7 repelling beads joined by 11 springs

Classical beads a to g move in three dimensions. Each of the springs ab, ac, af, bc, bf, cd, ce, de, dg, ef, fg has the energy r²/2, and each of the 21 pairs of beads adds 1/r, r being their distance. Springs can cross. Enclose the lowest energy E₀.

Bounds are rounded outwards (lower ones down, upper ones up), the best c down, and energies in other dimensions up. Unless stated otherwise, gaps come from the printed bounds, and shares of the gap are rounded so that they add up.

For any w > 0, 1/r ≥ m(w) − wr²/2 with m = (3/2)w^(1/3), and equality at w = 1/r³. Giving each pair a weight w leaves Σ m(w) plus a quadratic form in the positions, with the matrix Ω = L − L(w), where L is the springs' graph Laplacian and L(w) that of the weights. So Ω ⪰ 0 proves E₀ ≥ Σ m(w).

Equal weights. The degrees are 3, 3, 4, 3, 3, 4, 2, and det(λ − L) = λ(λ − 4)(λ⁵ − 18λ⁴ + 123λ³ − 396λ² + 597λ − 336). Its lowest nonzero root, 1.4957, must cover the eigenvalue 7w of L(w), so w = 0.2136 (rounded down) and E₀ ≥ 18.82.

Paths. There are 11, 10 pairs at graph distances D = 1, 2. Try w = c/D³. By Cauchy–Schwarz a pair's r² is at most D times the sum of r² along a shortest path, so it loads each spring there by c/D², shared equally among such paths. The loads, divided by c, are
cd fg: 1 + 3/4 = 1.75
ef: 1 + (7/3)/4 = 1.5833
dg: 1 + 2/4 = 1.5
ac af bc bf: 1 + (11/6)/4 = 1.4583
ce: 1 + (4/3)/4 = 1.3333
de: 1 + 1/4 = 1.25
ab: 1
Loads up to 1 keep Ω ⪰ 0, so c ≈ 0.5714. The unrounded c gives m ≈ 1.2447, 0.6224 and E₀ ≥ 19.91. Testing Ω directly allows c = 0.6849, for 21.15.

Free weights. E is convex in the Gram matrix of the beads, so its minimum in 6 dimensions is easy to find, and its unrounded distances give the best w, here rounded down.
pairs | D | r | w | m | r in 3D
ab | 1 | 0.940 | 1.2 | 1.5940 | 0.93
ac bc | 1 | 1.171 | 0.622 | 1.2804 | 1.16–1.18
af bf | 1 | 1.180 | 0.609 | 1.2714 | 1.18–1.19
cd | 1 | 1.288 | 0.467 | 1.1638 | 1.30
ce | 1 | 1.078 | 0.797 | 1.3907 | 1.08
de | 1 | 1.037 | 0.895 | 1.4455 | 1.03
dg | 1 | 1.195 | 0.586 | 1.2552 | 1.20
ef | 1 | 1.254 | 0.506 | 1.1953 | 1.26
fg | 1 | 1.296 | 0.459 | 1.1571 | 1.30
ad bd | 2 | 2.146 | 0.101 | 0.6986 | 2.07–2.25
ae be | 2 | 1.790 | 0.174 | 0.8374 | 1.66–1.93
ag bg | 2 | 2.271 | 0.0854 | 0.6606 | 2.14–2.42
cf | 2 | 1.315 | 0.439 | 1.1400 | 1.31
cg | 2 | 1.969 | 0.131 | 0.7618 | 1.98
df | 2 | 1.578 | 0.254 | 0.9500 | 1.58
eg | 2 | 1.623 | 0.233 | 0.9230 | 1.61
Ω has the diagonal 0.209, 0.209, 0.922, 0.596, 0.221, 1.124, 0.42, and exact elimination finds only the positive pivots 0.209, 0.02, 0.223, 0.008, 0.005, 0.003. So E₀ ≥ 22.473. Weights of 14 digits (<0.01 s) give 22.483, and with the best of 150 descents in 3D,
22.483 ≤ E₀ ≤ 22.502.

Relative to the upper bound, the gap is 16% with equal weights, 12% with paths, 6.0% with the best c and 0.084% with free weights. The relaxed optimum spans 4 dimensions (numerically), with Σx² = 4.57, 1.79, 0.582, 0.442 along its principal axes. The trial has Σx² = 4.66, 1.85, 0.915. Of the gap, from unrounded values, 0.7% is the quadratic form Ω, and the tangents lose 99.3%, led by the rows of ae (53.9%), ag (26.6%) and ad (14.1%). The best energies found in 1D (26.318) and in 2D (22.928) obey the same bound.